Cluster expansion of a lattice gas on the ABC-stacked triangular lattice: how to share the energy among clusters

The infinite ABC-stacked triangular lattice consists of the integer points (x, y, z) with x − y ≡ z mod 3, with metric R² = x² + xy + y² + 4z². Each site has an occupation n = 0 or 1, and H = Σ V nᵢnⱼ + Σ W nᵢnⱼnₖ − Σ μ nᵢ, counting each pair once, with couplings labelled by symmetry class. W acts on every image of the equilateral triangle (2,−1,0), (0,0,0), (1,1,0) (2 per site).

class | R² | example | pairs per site
1 | 3 | (0,0,0) to (1,1,0) | 3
2 | 5 | (0,0,0) to (1,0,1) | 3
4 | 9 | (0,0,0) to (3,0,0) | 3

Bound the ground-state energy per site, E₀, for (V₁, V₂, V₄, W, μ) = (6, 2, −1, 2, 9), (4, 1, 1, 2, 23) and (4, 2, 1, 1, 36).

With spatial averages θ = ⟨n⟩, P = ⟨nᵢnⱼ⟩ and T = ⟨nᵢnⱼnₖ⟩, the energy per site is E = 3V₁P₁ + 3V₂P₂ + 3V₄P₄ + 2WT − μθ. If a cluster's energy ε averages to E over its symmetry images, then E₀ ≥ min ε. Equal shares divide each coefficient by the number of such terms in the cluster. Optimized shares, from a linear program, move weight between terms that are congruent under the lattice's symmetries. Consistent marginals also allow differences of congruent products that are not in H, which average to zero too. Every bound is checked exactly on all states. The clusters need not be nested, and a site's letter also stands for its value.

sites | cluster | terms in θ, P₁, P₂, P₄, T | states up to symmetry
7 | a (1,−2,0), b (2,−1,0), c (0,0,0), d (3,0,0), e (1,1,0), f (−1,2,0), g (1,0,1) | 7, 9, 3, 3, 4 | 40
8 | a (2,−1,0), b (0,0,0), c (3,0,0), d (1,1,0), e (0,−1,1), f (−2,0,1), g (1,0,1), k (−1,1,1) | 8, 10, 5, 2, 4 | 88
10 | a (2,−1,0), b (0,0,0), c (3,0,0), d (1,1,0), e (−1,2,0), f (2,2,0), g (0,3,0), k (1,0,1), l (2,1,1), m (0,2,1) | 10, 15, 9, 6, 7 | 208
12 | a (2,−1,0), b (0,0,0), c (−2,1,0), d (1,1,0), e (−1,2,0), f (0,3,0), g (0,−1,1), k (1,0,1), l (−1,1,1), m (2,1,1), o (0,2,1), p (−2,3,1) | 12, 18, 12, 6, 8 | 430

The 7-site cluster can be checked by hand. The table below lists its states up to symmetry, with their sums of the terms in θ, P₁, P₂, P₄, T, and their energies.
For (6, 2, −1, 2, 9), equal shares for (θ, P₁, P₂, P₄, T) are (−9/7, 2, 2, −1, 1), which gives ε₁ ≥ −36/7. Adding −(5/7)g + (53/63)(a + d + f) − (38/63)(b + c + e), which averages to 0, gives ε₁′ ≥ −10/3.
For (4, 1, 1, 2, 23), equal shares are (−23/7, 4/3, 1, 1, 1), which gives ε₂ ≥ −92/7. Adding (57/28)g + (20/21)(a + d + f) − (137/84)(b + c + e) − (5/12)(abc + bde + cef) + (5/4)bce, which averages to 0, gives ε₂′ ≥ −17/2.
For (4, 2, 1, 1, 36), equal shares are (−36/7, 4/3, 2, 1, 1/2), which gives ε₃ ≥ −144/7. Adding (8/7)g + (23/14)(a + d + f) − (85/42)(b + c + e) − (1/3)(abc + bde + cef) + bce, which averages to 0, gives ε₃′ ≥ −16.

abcdefg | sums of its terms | 7ε₁ | 9ε₁′ | 21ε₂ | 12ε₂′ | 42ε₃ | 6ε₃′
0000000 | 0, 0, 0, 0, 0 | 0 | 0 | 0 | 0 | 0 | 0
0000001 | 1, 0, 0, 0, 0 | −9 | −18 | −69 | −15 | −216 | −24
0000010 | 1, 0, 0, 0, 0 | −9 | −4 | −69 | −28 | −216 | −21
0000011 | 2, 0, 0, 0, 0 | −18 | −22 | −138 | −43 | −432 | −45
0000100 | 1, 0, 0, 0, 0 | −9 | −17 | −69 | −59 | −216 | −43
0000101 | 2, 0, 1, 0, 0 | −4 | −17 | −117 | −62 | −348 | −55
0000110 | 2, 1, 0, 0, 0 | −4 | −3 | −110 | −71 | −376 | −56
0000111 | 3, 1, 1, 0, 0 | 1 | −3 | −158 | −74 | −508 | −68
0001010 | 2, 0, 0, 0, 0 | −18 | −8 | −138 | −56 | −432 | −42
0001011 | 3, 0, 0, 0, 0 | −27 | −26 | −207 | −71 | −648 | −66
0001110 | 3, 2, 0, 0, 0 | 1 | 11 | −151 | −83 | −536 | −69
0001111 | 4, 2, 1, 0, 0 | 6 | 11 | −199 | −86 | −668 | −81
0010100 | 2, 1, 0, 0, 0 | −4 | −16 | −110 | −102 | −376 | −78
0010101 | 3, 1, 2, 0, 0 | 15 | 2 | −137 | −93 | −424 | −78
0010110 | 3, 3, 0, 0, 1 | 22 | 25 | −102 | −91 | −459 | −82
0010111 | 4, 3, 2, 0, 1 | 41 | 43 | −129 | −82 | −507 | −82
0011000 | 2, 0, 0, 1, 0 | −25 | −30 | −117 | −75 | −390 | −58
0011001 | 3, 0, 1, 1, 0 | −20 | −30 | −165 | −78 | −522 | −70
0011010 | 3, 1, 0, 1, 0 | −20 | −16 | −158 | −87 | −550 | −71
0011011 | 4, 1, 1, 1, 0 | −15 | −16 | −206 | −90 | −682 | −83
0011100 | 3, 2, 0, 1, 0 | −6 | −11 | −130 | −102 | −494 | −85
0011101 | 4, 2, 2, 1, 0 | 13 | 7 | −157 | −93 | −542 | −85
0011110 | 4, 4, 0, 1, 1 | 20 | 30 | −122 | −91 | −577 | −89
0011111 | 5, 4, 2, 1, 1 | 39 | 48 | −149 | −82 | −625 | −89
0110100 | 3, 3, 0, 0, 1 | 22 | 12 | −102 | −102 | −459 | −96
0110101 | 4, 3, 3, 0, 1 | 55 | 48 | −108 | −81 | −423 | −84
0110110 | 4, 5, 0, 1, 2 | 41 | 44 | −73 | −79 | −500 | −94
0110111 | 5, 5, 3, 1, 2 | 74 | 80 | −79 | −58 | −464 | −82
0111010 | 4, 3, 0, 2, 0 | −8 | −6 | −150 | −102 | −612 | −92
0111011 | 5, 3, 2, 2, 0 | 11 | 12 | −177 | −93 | −660 | −92
0111110 | 5, 7, 0, 2, 3 | 60 | 76 | −44 | −56 | −541 | −92
0111111 | 6, 7, 3, 2, 3 | 93 | 112 | −50 | −35 | −505 | −80
1001010 | 3, 0, 0, 0, 0 | −27 | −12 | −207 | −84 | −648 | −63
1001011 | 4, 0, 0, 0, 0 | −36 | −30 | −276 | −99 | −864 | −87
1001110 | 4, 2, 0, 1, 0 | −15 | −2 | −199 | −99 | −710 | −84
1001111 | 5, 2, 1, 1, 0 | −10 | −2 | −247 | −102 | −842 | −96
1011110 | 5, 5, 0, 2, 1 | 18 | 35 | −142 | −91 | −695 | −96
1011111 | 6, 5, 2, 2, 1 | 37 | 53 | −169 | −82 | −743 | −96
1111110 | 6, 9, 0, 3, 4 | 79 | 108 | −15 | −33 | −582 | −90
1111111 | 7, 9, 3, 3, 4 | 112 | 144 | −21 | −12 | −546 | −78

For (6, 2, −1, 2, 9), take particles only where y ≡ 0 mod 3 (3-site cell, space group C2/m). Its moments (θ, P₁, P₂, P₄, T) are (1/3, 0, 1/9, 1/3, 0), so E₀ ≤ −10/3. The table gives a lowest state of each cluster under equal shares, and its lower bounds. Gaps, in brackets, are relative to the ordering energy (a uniformly random configuration’s energy minus this one’s), 5/4 + 10/3 = 55/12. Consistent marginals gain nothing over optimized shares on these clusters.

sites | lowest state | equal | optimized
7 | 1001011 | −36/7 (39%) | −10/3
8 | 01100110 | −63/10 (65%) | −10/3
10 | 0110001001 | −133/30 (24%) | −10/3
12 | 101001100101 | −9/2 (25%) | −10/3

So E₀ = −10/3. On 7 sites equal shares pick 1001011, which, averaged over the cluster's symmetries, gives ⟨b⟩ = 0 but ⟨g⟩ = 1, although these are congruent.

For (4, 1, 1, 2, 23), take particles only where y ≡ 0 mod 2 (2-site cell, space group P2/m). Its moments are (1/2, 1/6, 1/6, 1/6, 0), so E₀ ≤ −17/2. Gaps, in brackets, are relative to the ordering energy, −13/2 + 17/2 = 2. Consistent marginals gain nothing over optimized shares on these clusters.

sites | lowest state | equal | optimized
7 | 1001011 | −92/7 (232%) | −17/2
8 | 00110101 | −91/10 (30%) | −17/2
10 | 0110110101 | −146/15 (62%) | −17/2
12 | 101001100101 | −23/2 (150%) | −17/2

So E₀ = −17/2.

For (4, 2, 1, 1, 36), take vacancies only at (0,0,0), with periods (2,0,−1), (2,−2,1), (0,2,1) (4-site cell, space group R-3m). Its moments are (3/4, 1/2, 1/2, 1/2, 1/4), so E₀ ≤ −16. Gaps, in brackets, are relative to the ordering energy, −25/2 + 16 = 7/2. Consistent marginals gain nothing over optimized shares on these clusters.

sites | lowest state | equal | optimized
7 | 1001011 | −144/7 (131%) | −16
8 | 10111101 | −94/5 (80%) | −16
10 | 1110111111 | −627/35 (55%) | −16
12 | 101011110101 | −58/3 (95%) | −16

So E₀ = −16.

The linear programs for the two largest clusters took 0.09 s on 10 sites and 0.2 s on 12 sites.